How many s, p, d and f electrons does U⁵¹⁺ have?

U⁵¹⁺ (niobium-like uranium) has 41 electrons and a fixed nucleus, with H = Σᵢ(−½∇ᵢ² − 92/rᵢ) + W (continuum, nonrelativistic, atomic units), where W sums 1/rᵢⱼ over 820 pairs. Let n count the electrons with orbital angular momentum l. Bound ⟨n⟩ in an exact ground state, of energy E.

Bounds are rounded outwards (lower ones down, upper ones up). The gap and percentages come from the printed numbers.

The Hartree–Fock determinant [Kr] 4d⁵ ⁶S gives E ≤ −23796. So for any number t, a lower bound L on H + tn gives, in the ground state, t⟨n⟩ ≥ L − E ≥ L + 23796. Smearing the 41 electrons to Gaussians of width s lowers their repulsion, and their difference from a screening charge (charges q shaped like exp(−r²/a²)) has a positive Coulomb energy. Dropping that square gives Onsager's inequality W ≥ Σᵢu(rᵢ) − D, with u(r) = maxₛ[Σq erf(r/√(a² + s²))/r − 1/(√(2π)s)] and D = ΣΣqq′/√(π(a² + a′²)). That leaves independent electrons, whose lowest levels we add up. At t = 0, (q, a) = (1.7, 0.016), (5.5, 0.043), (16.3, 0.11), (17.4, 0.27) gives D ≤ 4747.48 (the unrounded sum of self-energies near 72.1, 281, 964, 447 and cross terms near 230, 281, 123, 857, 395, 1098). At a few radii, with one term for each Gaussian and the smeared electron's self-energy last, adding the terms as rounded:

r | best s | u(r) | screened charge 92 − ru
0.01 | 0.011 | 91 + 137 + 166 + 73 − 36 = 431 | 87.7
0.02 | 0.014 | 69 + 129 + 164 + 72 − 28 = 406 | 83.9
0.05 | 0.023 | 33.6 + 93.8 + 153.5 + 71.6 − 17.3 = 335.2 | 75.2
0.1 | 0.037 | 17.0 + 54.3 + 126.6 + 68.9 − 10.8 = 256.0 | 66.4
0.2 | 0.067 | 8.5 + 27.5 + 79.2 + 60.1 − 6.0 = 169.3 | 58.1
0.5 | 0.18 | 3.40 + 11.00 + 32.57 + 33.78 − 2.22 = 78.53 | 52.7

Lower bounds on the filled levels of −½∇² − 92/r + u are 1s² −3817.65, 2s² −747.89, 2p⁶ −728.54, 3s² −259.21, 3p⁶ −249.85, 3d¹⁰ −232.28, 4s² −123.17, 4p⁶ −118.82, 4d⁵ −110.93, so E ≥ −19356.55 − 4747.48 ≥ −24105. That gap, 309 or 1.3% of the upper bound's size, gets divided by t, so t can't be small, while a large t distorts the atom.

The term tn shifts every level of one l by t, so t > 0 bounds the count from below and t < 0 from above. Each time the screening is refitted and the levels are refilled. An l that the determinant leaves empty is only lowered. The table has the best t of a round series, and, if that gives information, a smaller and a larger one.

l | t | L | count
s | 70 | −23660 | ≥ 1.9
s | 150 | −23182 | ≥ 4.0
s | 300 | −22582 | ≥ 4.0
s | −50 | −24525 | ≤ 14.6
s | −100 | −25121 | ≤ 13.3
s | −200 | −26976 | ≤ 15.9
p | 70 | −23207 | ≥ 8.4
p | 150 | −22248 | ≥ 10.3
p | 300 | −21341 | ≥ 8.1
p | −30 | −24645 | ≤ 28.3
p | −70 | −25516 | ≤ 24.6
p | −150 | −27505 | ≤ 24.8
d | 70 | −23355 | ≥ 6.3
d | 150 | −22667 | ≥ 7.5
d | 300 | −22639 | ≥ 3.8
d | −70 | −25506 | ≤ 24.5
d | −150 | −27346 | ≤ 23.7
d | −300 | −31596 | ≤ 26.0
f | −70 | −24809 | ≤ 14.5
f | −150 | −25868 | ≤ 13.9
f | −300 | −29607 | ≤ 19.4

With the s levels raised by 150, (q, a) = (1.7, 0.016), (4.8, 0.043), (14.9, 0.1), (19.6, 0.27) gives D ≤ 4635.23 and, per electron, the lower bounds 1s² −3674.81, 2p⁶ −733.19, 2s² −602.10, 3p⁶ −252.64, 3d¹⁰ −235.25, 4p⁶ −119.67, 4d⁹ −111.86, so H + tn ≥ −18546.06 − 4635.23 ≥ −23182. Compared with t = 0, the filling has 4 more in 4d, with 2 fewer in 3s and 2 fewer in 4s. Hence the s count is ≥ (−23182 + 23796)/150 ≥ 4.0.

With the p levels raised by 150, (q, a) = (1.7, 0.016), (5.9, 0.046), (14.4, 0.11), (18.8, 0.26) gives D ≤ 4647.76 and, per electron, the lower bounds 1s² −3826.19, 2s² −752.27, 2p⁶ −583.54, 3s² −260.92, 3d¹⁰ −234.52, 4s² −123.70, 4d¹⁰ −111.53, 3p⁶ −101.77, 4f −101.67, so H + tn ≥ −17600.19 − 4647.76 ≥ −22248. Compared with t = 0, the filling has 5 more in 4d and 1 more in 4f, with 6 fewer in 4p. Hence the p count is ≥ (−22248 + 23796)/150 ≥ 10.3.

With the d levels raised by 150, (q, a) = (1.8, 0.016), (6.6, 0.046), (13, 0.15), (19.5, 0.27) gives D ≤ 4139.99 and, per electron, the lower bounds 1s² −3854.30, 2s² −777.65, 2p⁶ −760.32, 3s² −271.93, 3p⁶ −263.92, 4s² −126.95, 4p⁶ −122.90, 4f¹⁴ −105.84, 3d −99.92, so H + tn ≥ −18526.18 − 4139.99 ≥ −22667. Compared with t = 0, the filling has 14 more in 4f, with 9 fewer in 3d and 5 fewer in 4d. Hence the d count is ≥ (−22667 + 23796)/150 ≥ 7.5.

Taking the best rows, and that each count lies between 0 and 41:

l | determinant | certified
s | 2 + 2 + 2 + 2 | 4.0 to 13.3
p | 6 + 6 + 6 | 10.3 to 24.6
d | 10 + 5 | 7.5 to 23.7
f | 0 | 0.0 to 13.9

The lower bounds account for 21.8 of the 41 electrons, or 53%. The table shows a positive mean count for s, p and d, and leaves that open for f.